Building a superpotential for a sum of two powers, one function at a time

In the continuum in three dimensions, H = −∇² + V(r) (ħ = 1, mass ½), with V(r) = r^(3/2) − 0.2/√r. Bound the lowest level E with ℓ = 3 and with ℓ = 6 by factorizing H. Errors are relative to the kinetic energy.

Bounds are rounded outwards (lower ones down, upper ones up). Errors come from the printed numbers, unless stated otherwise.

For ℓ = 3 and any φ(r), let A = d/dr − 4/r + φ. On reduced radial functions H = A†A + L, where L = V + φ′ + 8φ/r − φ², so E ≥ inf L (Barta), as A†A ≥ 0. If the solution of Au = 0 has a finite norm and energy, it gives the upper bound ⟨L⟩. Maximizing inf L is a convex problem. Of 34 candidate terms, each step adds the one that does best and can be rounded and proved in interval arithmetic, with near ties going to the shorter formula. A few of the others, picked by rank, are compared with it, using unrounded and uncertified optima. The tables give each step's bounds, L at a few radii, and the time to round and prove the lower bound. Errors are measured from the middle of the node count's interval.

1. Alone, √r leaves an error of 8.5%. Using √(0.5 + r) instead would make it 1.2 times as large, and using a constant instead would make it 2.4 times as large. With φ = 1.1√r, L = 9.15/√r − 1.21r + r^(3/2) ≥ 6.71, tightest at r ≈ 2.5. Here u = r⁴ exp(−11r^(3/2)/15).
2. Adding r/√(100 + r²) removes 99% of the error. That gain would be 94% as large with r/(100 + r²), under 1% with a constant and under 1% with 1/r. With φ = 0.18√r + 5.9224r/√(100 + r²), L = 1.33/√r − 0.0324r + r^(3/2) + 53.3016/√(100 + r²) − 2.132064r^(3/2)/√(100 + r²) − 35.07482176r²/(100 + r²) − 5.9224r²/(100 + r²)^(3/2) ≥ 6.9678, tightest at r ≈ 1.9 and 3.2. Here u = r⁴ exp(−0.12r^(3/2) − 5.9224√(100 + r²)).
3. Adding r/(4 + r²) removes 40% of the error. That gain would be 99% as large with r e^(−0.25r²), under 1% with √(5 + r) and under 1% with 1/r. With φ = 0.06√r + 6.405r/√(100 + r²) + 0.294r/(4 + r²), L = 0.31/√r − 0.0036r + r^(3/2) + 57.645/√(100 + r²) − 0.7686r^(3/2)/√(100 + r²) + 2.646/(4 + r²) − 0.03528r^(3/2)/(4 + r²) − 41.024025r²/(100 + r²) − 3.76614r²/((4 + r²)√(100 + r²)) − 6.405r²/(100 + r²)^(3/2) − 0.674436r²/(4 + r²)² ≥ 6.9689, tightest at r ≈ 1.7 and 2.9.
4. Adding r e^(−0.25r²) removes 59% of the error. That gain would be 93% as large with 1/r. With φ = 0.057√r + 6.5r/√(100 + r²) + 0.176r/(4 + r²) + 0.0211r e^(−0.25r²), φ′ = 0.0285/√r + 650/(100 + r²)^(3/2) − 0.176(2 + r)(r − 2)/(4 + r²)² + 0.01055(2 − r²)e^(−0.25r²) and L ≥ 6.96987, tightest at r ≈ 2.1 and 3.3.
5. Adding r/(0.25 + r²) removes 39% of the error. That gain would be 92% as large with r e^(−0.5r). With φ = 0.6√r + 4.34r/√(100 + r²) − 1.073r/(4 + r²) + 0.0697r e^(−0.25r²) − 0.1441r/(0.25 + r²), φ′ = 0.3/√r + 434/(100 + r²)^(3/2) + 1.073(2 + r)(r − 2)/(4 + r²)² + 0.03485(2 − r²)e^(−0.25r²) + 0.5764(1 + 2r)(2r − 1)/(1 + 4r²)² and L ≥ 6.97013, tightest at r ≈ 1.4, 2.3 and 3.5.

A validated node count gives 6.97053148 < E < 6.97053149, with a kinetic energy near 3.06.
step | lower | error | upper | error | L(1) | L(1.9) | L(2.5) | L(3.1) | L(4) | time
1 | 6.71 | 8.5% | 7.000 | 0.96% | 8.94 | 6.96 | 6.71 | 6.90 | 7.74 | 9 ms
2 | 6.9678 | 0.089% | 6.970544 | 0.00041% | 7.0360 | 6.9678 | 6.9694 | 6.9679 | 6.9869 | 30 ms
3 | 6.9689 | 0.053% | 6.970544 | 0.00041% | 6.9735 | 6.9692 | 6.9695 | 6.9692 | 6.9929 | 60 ms
4 | 6.96987 | 0.022% | 6.9705344 | 0.000095% | 6.97082 | 6.97000 | 6.97017 | 6.96999 | 6.97798 | 0.1 s
5 | 6.97013 | 0.013% | 6.9705331 | 0.000053% | 6.97320 | 6.97032 | 6.97020 | 6.97044 | 6.97414 | 0.2 s

Refitting without one term multiplies the final unrounded error by ∞ (√r), 1.9 (r/√(100 + r²)), 1.5 (r/(4 + r²)), 3.5 (r e^(−0.25r²)) and 1.6 (r/(0.25 + r²)). At step 5 the dual optimum (uncertified), the lowest-energy distribution that these terms can't rule out, puts probabilities 0.1194, 0.6228 and 0.2578 at r ≈ 1.41, 2.33 and 3.42. Its ⟨r⟩ ≈ 2.50 and ⟨V⟩ ≈ 3.92 compare with the true 2.50 and 3.91.

For ℓ = 6, L = V + φ′ + 14φ/r − φ².

1. Alone, √r leaves an error of 5.1%. Using √(1 + r) instead would make it 1.3 times as large, and using a constant instead would make it 2.4 times as large. With φ = 1.2√r, L = 17.2/√r − 1.44r + r^(3/2) ≥ 10.7, tightest at r ≈ 3.4. Here u = r⁷ exp(−0.8r^(3/2)).
2. Adding r e^(−0.5r) removes 97% of the error. That gain would be 99% as large with r/√(1 + r²). With φ = 1.534√r − 1.0605r e^(−0.5r), L = 22.043/√r − 2.353156r + r^(3/2) − 15.9075e^(−0.5r) + 0.53025r e^(−0.5r) + 3.253614r^(3/2) e^(−0.5r) − 1.12466025r²e^(−r) ≥ 10.936, tightest at r ≈ 2.8 and 4.0. Here u = r⁷ exp(−767r^(3/2)/750 − 4.242e^(−0.5r) − 2.121r e^(−0.5r)).
3. Adding r/√(1 + r²) removes 24% of the error. That gain would be 259% as large with r^(3/4) (which couldn't be rounded and proved). With φ = 1.9√r − 0.48r e^(−0.5r) − 1.0816r/√(1 + r²), L = 27.35/√r − 3.61r + r^(3/2) − 16.224/√(1 + r²) + 4.11008r^(3/2)/√(1 + r²) − 7.2e^(−0.5r) + 0.24r e^(−0.5r) + 1.824r^(3/2) e^(−0.5r) − 1.16985856r²/(1 + r²) − 1.038336r²e^(−0.5r)/√(1 + r²) + 1.0816r²/(1 + r²)^(3/2) − 0.2304r²e^(−r) ≥ 10.9376, tightest at r ≈ 2.5 and 3.9.

A validated node count gives 10.9425952 < E < 10.9425953, with a kinetic energy near 4.75.
step | lower | error | upper | error | L(2) | L(2.7) | L(3.4) | L(4) | L(5) | time
1 | 10.7 | 5.1% | 10.972 | 0.62% | 12.11 | 11.02 | 10.70 | 10.84 | 11.67 | 9 ms
2 | 10.936 | 0.14% | 10.942688 | 0.0020% | 11.0236 | 10.9363 | 10.9388 | 10.9361 | 10.9809 | 30 ms
3 | 10.9376 | 0.11% | 10.942642 | 0.00098% | 10.9599 | 10.9390 | 10.9400 | 10.9382 | 10.9956 | 60 ms

At step 3 the dual optimum (uncertified), the lowest-energy distribution that these terms can't rule out, puts probabilities 0.35 and 0.65 at r ≈ 2.54 and 3.84. Its ⟨r⟩ ≈ 3.39 and ⟨V⟩ ≈ 6.20 compare with the true 3.38 and 6.19.

These factorizations alone put the excitation energy between 3.9670 and 3.9726.